Proving the ground-state spin of a ligand-centred triangle of ions of spin 1, 1/2 and 1/2 as the hopping varies

The cluster has six orbitals and eight electrons, with model parameters in eV:
- ion A: orbitals d₁ and d₂ at ε = −6.4; U = 5, J = 0.8
- ions B and C: orbital d₁ at ε = −3; U = 5
- ligand L: orbitals x and y at ε = 0; no interaction
Each atom has Σ εᵢnᵢ + U Σ nᵢ↑nᵢ↓, plus Kanamori's (U − 5J/2)nᵢnⱼ − 2J Sᵢ·Sⱼ + J(c†ᵢ↑c†ᵢ↓cⱼ↓cⱼ↑ + h.c.) for each pair of its orbitals. The hopping −t Σσ (c†ᵢσ cⱼσ + h.c.) has t = 1 for A(d₁)–L(x); t = −0.5 for B(d₁)–L(x) and C(d₁)–L(x); t = 0.87 for B(d₁)–L(y); t = −0.87 for C(d₁)–L(y).

Let H(λ) be this Hamiltonian with every hopping multiplied by λ. E(S) is the finite model's lowest energy with eight electrons and total spin S. Which spin is lowest at each point of 1.2 ≤ λ ≤ 2.4?

Lower bounds are rounded down, intervals where the spin is proved are rounded inwards, and those that contain a crossing outwards. Percentages come from the printed intervals.

Values on a grid prove nothing in between, but each E is a minimum of functions linear in λ, and so is concave. It therefore lies above the chord through any two lower bounds, between their points, and below the straight line ⟨H(λ)⟩ of any one trial state, whose slope is that state's hopping energy per unit λ. The lower bounds below come from verified Cholesky factorizations (the numbers of multiplets are 105 for S = 0 and 105 for S = 1; 0.2 s in all), and the lines from the lowest state at each point, rounded upwards.

λ | E(0) ≥ | line above E(0) | E(1) ≥ | line above E(1) | other spins ≥
1.2 | −18.0055 | −14.8761 − 2.6077λ | −18.0248 | −14.8284 − 2.6636λ | −17.7609
1.5 | −18.8354 | −14.476 − 2.9061λ | −18.8744 | −14.4051 − 2.9794λ | −18.3908
1.6 | −19.1299 | −14.3566 − 2.9832λ | −19.1764 | −14.2816 − 3.0592λ | −18.6081
1.66 | −19.3586 | −12.3489 − 4.2226λ | −19.3613 | −14.2121 − 3.1018λ | −18.7398
1.7 | −19.5280 | −12.3087 − 4.2466λ | −19.4859 | −14.1676 − 3.1283λ | −18.8282
2.4 | −22.6094 | −11.7599 − 4.5206λ | −21.7917 | −13.5977 − 3.4141λ | −20.4225

The lines above E(0) from λ = 1.7 and 2.4 meet at λ ≈ 2.00292, at a height of −20.8143. The nearest rival chord, under E(1), is at −20.4837 there and clears both ends too, so S = 0 on that whole interval. Between λ = 1.7 and 1.66, the chord under E(1) minus the line −12.3087 − 4.2466λ above E(0) goes from 0.04202 to −0.003244, which gives S = 0 from 1.7 down to 1.663. The points were chosen one at a time, each near the middle of a long stretch that was still open. Using every interval's chords and the lines from its two ends, they decide this much:

point added | proved | share of the range left open
1.2 and 2.4 | S = 1 on (1.2, 1.21); S = 0 on (1.81, 2.4) | 50%
1.5 | S = 1 on (1.2, 1.53); S = 0 on (1.77, 2.4) | 20%
1.6 | S = 1 on (1.2, 1.63); S = 0 on (1.75, 2.4) | 10%
1.7 | S = 1 on (1.2, 1.65); S = 0 on (1.664, 2.4) | 1.2%
1.66 | S = 1 on (1.2, 1.66219); S = 0 on (1.66261, 2.4) | 0.035%

The triplet and the singlet cross somewhere in 1.66219 ≤ λ ≤ 1.66261. At λ = 1.66 their lines' slopes are −3.1018 and −4.2226, so raising λ favours the singlet.